How strongly is ⁷⁹Br⁻–⁸⁴Kr bound?

Let ρ = r/(4 Å) > 0 be the scaled separation in ⁷⁹Br⁻–⁸⁴Kr, and u = 1/ρ. At rotational quantum number J, in cm⁻¹,

H = −B d²/dρ² + BJ(J + 1)u² + V, B = 0.02591, V = −624u⁴ + 439u⁶ − 3217u⁸ + 4567u¹⁰ − 2071u¹² + 330u¹⁴.

B belongs to the reduced mass 40.67 daltons. V was fitted to counterpoise-corrected CCSD(T) energies in a diffuse triple-zeta basis from 3.4 to 8.8 Å (rms error 0.1% of the depth), so its coefficients are not the true long-range constants. The rounded numbers define H, whose continuum starts at 0.

Bound the lowest energy E at J = 0, and find the highest J at which H has a negative eigenvalue. All claims are about this model, not about experiment.

Bounds, including the tabulated min U and any figure marked "at least" or "at most", are rounded outwards (lower ones down, upper ones up). The percentages below come from the printed numbers.

V is lowest at u = 1.0067 (r = 3.974 Å), so E ≥ −576.54. The harmonic quantum there is 36.34. For any W(u), H = B(−d/dρ + W)(d/dρ + W) + U at J = 0, with U = V − 0.02591(W² + u² dW/du), so E ≥ min U. The wall 330u¹⁴ keeps U bounded below only if W has degree at most 7, with a top coefficient of at most 113 in size. With a constant and one power, the bounds and their slack (the distance to the best upper bound below, −558.54039) are:

W | min U | slack/zero-point energy (18.0)
148 − 150u | −573 | 80%
148 − 147u² | −569 | 58%
147 − 146u³ | −565.0 | 36%
147 − 145u⁴ | −561.2 | 15%
101 − 98.5u⁵ | −563.5 | 28%
62 − 59u⁶ | −567.2 | 48%
37 − 35u⁷ | −570 | 64%

The best of these has U ≈ −559.889 + 480.543u⁴ + 15.028u⁵ + 439.000u⁶ − 3761.758u⁸ + 4567.000u¹⁰ − 2071.000u¹² + 330.000u¹⁴, with minima −559.89 at u = 0 and −561.12 at u = 1. Each row below adds the power for which the search found the highest bound (the time is for its last solution alone):

added | W | min U | slack | time
u | 136.66 + 30.2u − 164.8u⁴ | −559.9 | 7.6% | 300 ms
u⁷ | 39.5244 + 195.28313u − 252.44444u⁴ + 19.56474u⁷ | −558.5423 | 0.011% | 300 ms
u⁵ | 116.72879 + 49.648087u + 12.339938u⁴ − 230.47008u⁵ + 53.681595u⁷ | −558.54052 | 0.00072% | 200 ms

From above, ρ^688 exp(−689.1ρ) has ⟨uⁿ⟩ = 1378.2ⁿ(1376 − n)!/1376!. Its kinetic energy is 8.9481 and ⟨V⟩ = −630.7470 + 448.0929 − 3325.4854 + 4795.1795 − 2215.1090 + 360.6145, so E ≤ −558.506. With the same exponential, Ritz's method gives −558.54026 with ρ^687 to ρ^690 and −558.54039 with ρ^685 to ρ^694. The dissociation energy of ⁷⁹Br⁻–⁸⁴Kr thus lies in [558.54039, 558.54052] cm⁻¹, at least 96.8% of the well's depth. The harmonic level, min V plus half the quantum or −558.37, is too high by at least 0.17.

Rotation unbinds the pair once 0.02591J(J + 1) + U/u² ≥ 0 everywhere. With W = 0, V/u² ≥ −602.531, which rules out J ≥ 152. With W = 147.2u − 177u⁴,

U/u² ≈ −565.2277 − 624.0000u² + 1368.4833u³ + 439.0000u⁴ − 4028.7344u⁶ + 4567.0000u⁸ − 2071.0000u¹⁰ + 330.0000u¹² ≥ −591.0263,

and 0.02591·151·152 = 594.68632 rules out J ≥ 151. At J = 150, 60 powers of ρ give an energy of at most −2.41. So the last bound rotational level of ⁷⁹Br⁻–⁸⁴Kr has J = 150.

Gaps and ratios use the printed bounds unless stated. Intermediate decimals and uncertified values are each rounded from full precision. The final lower bound is that of the W with 5 adjustable terms.